Envelope bounds from Coulomb and oscillator tangents

(a) A particle in three dimensions has H = −∇² + V with V = −1/r − 8/(r + 1) (ħ²/2m = 1). E(n, ℓ) is the level with n radial nodes and angular momentum ℓ. Enclose E(0, 0), E(0, 2) and E(0, 4).
(b) As in (a), with V = −4/r − 8/(r + 1).
(c) As in (a), with V = −8/r − 8/(r + 1).

Bounds are rounded outwards (lower ones down, upper ones up). Percentage gaps come from the rounded numbers as printed.

(a) Here V′ = 1/r² + 8/(r + 1)², and
  (r²V′)′ = 16r/(r + 1)³ ≥ 0
  (V′/r)′ = −3/r⁴ − 8(3r + 1)/(r²(r + 1)³) ≤ 0
So V is convex in −1/r and concave in r². It lies above each tangent A − Z/r, with levels A − Z²/(2n + 2ℓ + 2)², and below each tangent B + ω²r², with levels B + ω(4n + 2ℓ + 3).

E(0, 0). The best Coulomb contact solves r³V′ = 2, near r = 0.785. At r = 3/4, Z = r²V′ = 121/49 and A = V + rV′ = −128/49, so E ≥ −128/49 − (121/98)² = −39729/9604 > −4.137. For the oscillator r³V′ = 9/2 near 1.28. At r = 3/2, ω² = V′/(2r) = 388/675 and B = V − rV′/2 = −129/25, so E ≤ −129/25 + 3√(388/675) < −2.885.

E(0, 2). The best Coulomb contact solves r³V′ = 18, near r = 3.19. At r = 3, Z = r²V′ = 11/2 and A = V + rV′ = −1/2, so E ≥ −1/2 − (11/12)² = −193/144 > −1.341. For the oscillator r³V′ = 49/2 near 4.00. At r = 4, ω² = V′/(2r) = 153/3200 and B = V − rV′/2 = −523/200, so E ≤ −523/200 + 7√(153/3200) < −1.084.

E(0, 4). The best Coulomb contact solves r³V′ = 50, near r = 7.01. At r = 7, Z = r²V′ = 57/8 and A = V + rV′ = −1/8, so E ≥ −1/8 − (57/80)² = −4049/6400 > −0.633. For the oscillator r³V′ = 121/2 near 8.22. At r = 8, ω² = V′/(2r) = 593/82944 and B = V − rV′/2 = −1907/1296, so E ≤ −1907/1296 + 11√(593/82944) < −0.541.

The bounds, and their gap as a share of the state's kinetic energy, are
level | lower | upper | numerical (uncertified) | kinetic energy (uncertified) | gap
E(0, 0) | −4.137 | −2.885 | −3.6994 | 1.55 | 81%
E(0, 2) | −1.341 | −1.084 | −1.2847 | 0.838 | 31%
E(0, 4) | −0.633 | −0.541 | −0.6219 | 0.494 | 19%

(b) Here V′ = 4/r² + 8/(r + 1)², and
  (r²V′)′ = 16r/(r + 1)³ ≥ 0
  (V′/r)′ = −12/r⁴ − 8(3r + 1)/(r²(r + 1)³) ≤ 0
So V is convex in −1/r and concave in r².

E(0, 0). The best Coulomb contact solves r³V′ = 2, near r = 0.425. At r = 2/5, Z = r²V′ = 228/49 and A = V + rV′ = −200/49, so E ≥ −200/49 − (114/49)² = −22796/2401 > −9.495. For the oscillator r³V′ = 9/2 near 0.805. At r = 1, ω² = V′/(2r) = 3 and B = V − rV′/2 = −11, so E ≤ −11 + 3√3 < −5.803.

E(0, 2). The best Coulomb contact solves r³V′ = 18, near r = 2.29. At r = 7/3, Z = r²V′ = 198/25 and A = V + rV′ = −18/25, so E ≥ −18/25 − (33/25)² = −1539/625 > −2.463. For the oscillator r³V′ = 49/2 near 2.91. At r = 3, ω² = V′/(2r) = 17/108 and B = V − rV′/2 = −19/4, so E ≤ −19/4 + 7√(17/108) = 7√51/18 − 19/4 < −1.972.

E(0, 4). The best Coulomb contact solves r³V′ = 50, near r = 5.19. At r = 5, Z = r²V′ = 86/9 and A = V + rV′ = −2/9, so E ≥ −2/9 − (43/45)² = −2299/2025 > −1.136. For the oscillator r³V′ = 121/2 near 6.11. At r = 6, ω² = V′/(2r) = 121/5292 and B = V − rV′/2 = −129/49, so E ≤ −129/49 + 11√(121/5292) < −0.969.

The bounds, and their gap as a share of the state's kinetic energy, are
level | lower | upper | numerical (uncertified) | kinetic energy (uncertified) | gap
E(0, 0) | −9.495 | −5.803 | −9.0000 | 5.57 | 66%
E(0, 2) | −2.463 | −1.972 | −2.3820 | 1.66 | 30%
E(0, 4) | −1.136 | −0.969 | −1.1178 | 0.906 | 18%

(c) Here V′ = 8/r² + 8/(r + 1)², and
  (r²V′)′ = 16r/(r + 1)³ ≥ 0
  (V′/r)′ = −24/r⁴ − 8(3r + 1)/(r²(r + 1)³) ≤ 0
So V is convex in −1/r and concave in r².

E(0, 0). The best Coulomb contact solves r³V′ = 2, near r = 0.241. At r = 1/4, Z = r²V′ = 208/25 and A = V + rV′ = −128/25, so E ≥ −128/25 − (104/25)² = −14016/625 > −22.43. For the oscillator r³V′ = 9/2 near 0.506. At r = 1/2, ω² = V′/(2r) = 320/9 and B = V − rV′/2 = −272/9, so E ≤ −272/9 + 3√(320/9) = 8√5 − 272/9 < −12.33.

E(0, 2). The best Coulomb contact solves r³V′ = 18, near r = 1.63. At r = 3/2, Z = r²V′ = 272/25 and A = V + rV′ = −32/25, so E ≥ −32/25 − (136/75)² = −25696/5625 > −4.57. For the oscillator r³V′ = 49/2 near 2.10. At r = 2, ω² = V′/(2r) = 13/18 and B = V − rV′/2 = −86/9, so E ≤ −86/9 + 7√(13/18) = 7√26/6 − 86/9 < −3.60.

E(0, 4). The best Coulomb contact solves r³V′ = 50, near r = 3.84. At r = 4, Z = r²V′ = 328/25 and A = V + rV′ = −8/25, so E ≥ −8/25 − (164/125)² > −2.05. For the oscillator r³V′ = 121/2 near 4.53. At r = 5, ω² = V′/(2r) = 61/1125 and B = V − rV′/2 = −193/45, so E ≤ −193/45 + 11√(61/1125) < −1.72.

The bounds, and their gap as a share of the state's kinetic energy, are
level | lower | upper | numerical (uncertified) | kinetic energy (uncertified) | gap
E(0, 0) | −22.43 | −12.33 | −21.984 | 17.4 | 58%
E(0, 2) | −4.57 | −3.60 | −4.451 | 3.33 | 29%
E(0, 4) | −2.05 | −1.72 | −2.014 | 1.67 | 20%